Linear He₃⁵⁺ along a magnetic field of 2.4e8 T

Nuclei of charges 2, 2 and 2 are fixed on the z axis at −0.4, 0 and 0.4, at distances r₁, r₂ and r₃ from the electron. In atomic units the nonrelativistic electron has H = ½(p + A)² − 500 − 2/r₁ − 2/r₂ − 2/r₃, with A = 500(−y, x, 0), so B = 1000, and the lowest Landau level is at 0. In the 3D continuum, enclose E, the lowest level with L_z = −1.

Bounds, including those on constants and percentages, are rounded outwards (lower ones down, upper ones up), as are the least and greatest depths. Gaps and percentages come from the printed numbers.

A share 0.093 of p²/2 holds the united charge's level n = 2 at −4.5/0.093, and lowers the Landau level by 1000(1 − √0.907) ≈ 47.63, so E ≥ −96.1.

The Landau level n costs 1000n. Let Vₙ(z) be the attraction's element between levels 0 and n. A unit charge at the origin has V₀ = √500·[(1 − 2ζ²)g + 2ζ]/2, with ζ = √500·|z| and g = √π exp(ζ²) erfc ζ. That peaks at ½√(500π) ≤ 19.9, where (Vₙ/V₀)² = 1/8, 3/64 and 25/1024 for n = 1, 2, 3, and falls as 1/|z| − 0.002/|z|³. On n ≥ 1, a computed matrix norm gives 1/r ≤ 0.73n√B, so the attraction uses at most 6·0.73/√1000 ≤ 0.14 of those levels' cost. Completing the square on them puts E between the lowest levels of the 1D wells V₀ (of all the nuclei) and
  W = V₀ + Y/0.86,  Y = Σ Vₙχₙ over all n ≥ 1.
Freezing z gives χₙ = Vₙ/(1000n), and Schur's test allows the smoothed χₙ = (1000n + ½p_z²)⁻¹Vₙ. The table's Y is summed from unrounded Vₙ.
z | axial attraction | V₀ | V₁ | V₂ | frozen Y | smoothed Y
0 | ∞ | 49.5 | 14.1 | 8.6 | 0.26 | 0.19
0.2 | 23.3 | 22.4 | 0.592 | 0.042 | 3.5e-4 | 4.0e-4
0.4 | ∞ | 47.1 | 14.1 | 8.6 | 0.26 | 0.19
0.415 | 141 | 44.0 | 11.5 | 6.3 | 0.16 | 0.14
0.43 | 73.7 | 39.1 | 8.06 | 3.7 | 0.074 | 0.073
0.46 | 40.0 | 30.6 | 3.77 | 1.2 | 0.015 | 0.018
0.52 | 22.7 | 20.8 | 1.04 | 0.16 | 0.0011 | 0.0014
0.7 | 11.3 | 11.2 | 0.106 | 0.0035 | 1.1e-5 | 1.2e-5
1.6 | 3.92 | 3.91 | 0.00267 | 5.4e-6 | 7.1e-9 | 7.1e-9

The nodes of u″ = −q²u, q² = 2(depth + ε), count the levels below ε. Take ε = −32.2 with the frozen W's greatest depth in each step, and ε = −25.1 with V₀'s least. Start from u′(0) = 0, by symmetry, and carry q and u′/u unrounded.
z | greatest | q | final u′/u | least | q | final u′/u
0 to 0.03 | 49.9 | 5.95 | −1.07 | 42 | 5.81 | −1.02
0.03 to 0.05 | 42.2 | 4.47 | −1.51 | 36.3 | 4.73 | −1.50
0.05 to 0.08 | 36.5 | 2.93 | −1.85 | 30.3 | 3.22 | −1.90
0.08 to 0.13 | 30.4 | 1.90i | −1.84 | 24.8 | 0.775i | −2.07
0.13 to 0.24 | 25 | 3.79i | −0.422 | 22.3 | 2.37i | −1.89
0.24 to 0.31 | 27.7 | 3.00i | 0.204 | 22.8 | 2.14i | −1.81
0.31 to 0.36 | 37.3 | 3.19 | −0.307 | 27.6 | 2.24 | −2.26
0.36 to 0.41 | 47.4 | 5.51 | −1.90 | 37.1 | 4.90 | −3.94
0.41 to 0.45 | 45.8 | 5.22 | −3.25 | 33 | 3.97 | −5.45
0.45 to 0.52 | 33.2 | 1.41 | −4.39 | 20.8 | 2.93i | −7.78
Beyond 0.52 the depths 20.9 and 0 add a node if u′/u < −4.75 and −7.09. With 0 and 1 nodes in z > 0, −32.2 ≤ E ≤ −25.1.

With fine steps, and χ₁ to χ_N smoothed and used in the trial f(z)(|0⟩ + Σχₙ|n⟩):
N | lower | upper | gap/binding | seconds
0 | −28.521 | −28.474 | 0.16% | 0.7
1 | −28.517 | −28.501 | 0.056% | 0.7
3 | −28.5158 | −28.5064 | 0.033% | 0.6
10 | −28.5156 | −28.5073 | 0.029% | 0.7
40 | −28.5156 | −28.5074 | 0.029% | 0.7
Relative gaps use the electron's binding energy at the best upper bound, 28.5074, or about 776 eV. The adiabatic approximation, which keeps V₀ alone, has its level between −28.4759 and −28.4745. So the fine steps account for a gap of at most 0.0050%, and that approximation misses between 0.11% and 0.15% of the binding. The binding energy is overstated 3.4 times by the shared kinetic energy.

The adiabatic state has ⟨V₀⟩ ≈ 30.8 and √⟨z²⟩ ≈ 0.265 (uncertified), and rms distance from the axis √(4/1000) ≈ 0.0632.

At spacing R the nuclei repel with 10/R:
R | E from | to | total from | to
0.1 | −50.230 | −50.195 | 49.770 | 49.805
0.2 | −39.908 | −39.892 | 10.092 | 10.108
0.3 | −33.078 | −33.067 | 0.255 | 0.267
0.4 | −28.516 | −28.507 | −3.516 | −3.507
0.6 | −23.104 | −23.097 | −6.438 | −6.430
0.8 | −20.277 | −20.270 | −7.777 | −7.770
1.6 | −16.972 | −16.964 | −10.722 | −10.714
These points don't bracket a minimum. A lone He⁺ with L_z = −1 has its lowest level between −14.436 and −14.432, below every total here.